A moment bootstrap for the spinless t–V model on a two-dimensional net with triangles, four-rings and three sites per cell at n = 1/2

Spinless fermions move on an infinite two-dimensional lattice with sites A, B and C in each cell. Each cell's bonds, with the far end's cell offset in brackets, are of three types:
  α: A–B, A–C, A–B(1,0), A–C(1,0)
  β: B–C
  γ: C–B(0,1), C–B(1,1)
Coordination numbers are 4 for A, and 5 for B and C.

  H = Σ_bonds [−t T_ij + V q_i q_j],

with T_ij = c†_i c_j + h.c. and q_i = n_i − ½. Here t = 1 and V = 1.5. There are n = 1/2 fermions per site, or 3/2 per cell, and e is the ground-state energy per site. Which families of operators raise the lower bound on e most?

Bounds on e are rounded outwards (lower ones down, upper ones up), and a tiny safety margin can shift even round values. Gaps and percentages come from the rounded bounds.

For any operators O_a, the matrix ⟨O_a† O_b⟩ is positive semidefinite. The expectation values (moments) of a ground state averaged over the symmetries of H obey this. So the least energy of all symmetric moments that do, and that have the given density, is a lower bound, which a sum of squares certifies. Sites are named by position, so B10 is site B of cell (1,0). The equations of motion
  [c(A00), H] = −[c(B00) + c(C00) + c(B10) + c(C10)] + 1.5 [q(B00) + q(C00) + q(B10) + q(C10)] c(A00),
  [c(B11), H] = −[c(C00) + c(A01) + c(C10) + c(A11) + c(C11)] + 1.5 [q(C00) + q(A01) + q(C10) + q(A11) + q(C11)] c(B11)
suggest which O to try.

Positive density matrices on single bonds, kept throughout, give e ≥ −3.2084. At that optimum the amplitudes g = ⟨c†_i c_j⟩ around site B have Σg² = 5 × 0.500² ≈ 1.250, above Pauli's limit ⟨n⟩(1 − ⟨n⟩) = 0.500 × 0.500 ≈ 0.250. Operators are taken from windows: those of radius 0 to 4, counted in bonds, around the site A00 hold 1, 5, 13, 31 and 49 sites. Taking as O every c_i and c†_i in the largest window gives −1.7715. With windows of radius 0, 1, 2, 3 and 4 this bound is −3.2084, −2.3751, −1.8356, −1.7854 and −1.7715.

Upper bounds come from trial states. Uncorrelated sites, filled at random, have energy 0. A Hartree–Fock state in a doubled cell (densities that differ by up to 0.69 on equivalent sites) gives e ≤ −1.0560. Separate strips holding 19/21 of the bonds, in matrix-product states of bond dimension 50, give e ≤ −0.9681. A gap is the distance from a lower bound to −1.0560, relative to the energy 1.0560 gained over the uncorrelated sites.

Each round now tries every remaining family and keeps the best. One-site operators fill the window of radius 3, and the others that of radius 2, which has 18 bonds. Here a pair i, j is a bond; a triple i, j, k is any three connected sites; l is two bonds from i. Adjoints are included. The 7-site ρ is the density matrix of the sites C00 A01 B01 C01 B11 C11 B12. A ground state also has ⟨[H, O]⟩ = 0, which is tried for number-conserving O of low degree whose equation needs no new moments. Each entry is the rise of the rounded lower bound, in percent of the distance 0.7155 from −1.7715 to the upper bound, and 0 stands for anything under 0.05.
family | new moments at first | round 1 | round 2
{n_i, c†_i c_j} | 184 | 65.3 | 1.7
c_i c_j | 36 | 37.3 | 0
q_i c_j | 332 | 81.3 | kept
q_i q_j | 33 | 43.1 | 0
c_i c_j c_k | 318 | 43.1 | 0.1
c†_i c_l | 190 | 0 | 0
c_i c_l | 117 | 0 | 0
q_i c_l | 761 | 35.9 | 5.4
7-site ρ | 497 | 70.0 | 2.8
⟨[H, O]⟩ = 0 | 0 | no equations | 0.1
Most of what 7-site ρ offered in round 1 is also supplied by q_i c_j. Most of what {n_i, c†_i c_j} offered in round 1 is also supplied by q_i c_j.

In the ladder each row adds to those above it. The last columns are some uncertified means at one optimum. Sums and limits use their unrounded values.
added | moments | largest matrix | seconds for this solve alone | lower bound | gap | T_ij on α | q_i q_j on α | T_ij on β | q_i q_j on β | T_ij on γ | Σg² | Pauli's limit
bonds only | 8 | 2 | <0.1 | −3.2084 | 204% | 1.000 | −0.250 | 1.000 | −0.250 | 1.000 | 1.250 | 0.250
c_i | 91 | 49 | 0.1 | −1.7715 | 68% | 0.393 | −0.250 | 0.341 | −0.250 | 0.388 | 0.182 | 0.250
q_i c_j | 423 | 85 | 0.4 | −1.1901 | 13% | 0.355 | −0.127 | 0.272 | 0.018 | 0.373 | 0.151 | 0.250
q_i c_l | 1350 | 149 | 3 | −1.1516 | 9.1% | 0.355 | −0.119 | 0.259 | 0.018 | 0.361 | 0.145 | 0.250

From the bound −1.1516 after round 2, leaving out q_i c_j costs 0.3632; c_i costs 0.1497; q_i c_l costs 0.0385.

The gap 0.0956 of the best bound splits among the terms of H by the difference of their uncertified means:
term | coefficient per site | mean in the bound | in the best trial state | part of the gap
T_ij on α bonds | −4/3 | 0.355 | 0.322 | 0.044
q_i q_j on α bonds | 2 | −0.119 | −0.137 | −0.036
T_ij on β bonds | −1/3 | 0.259 | 0.094 | 0.055
q_i q_j on β bonds | 0.5 | 0.018 | 0.099 | 0.041
T_ij on γ bonds | −2/3 | 0.361 | 0.355 | 0.004
q_i q_j on γ bonds | 1 | −0.122 | −0.134 | −0.012

Result: −1.1516 ≤ e ≤ −1.0560, a gap of 9.1%.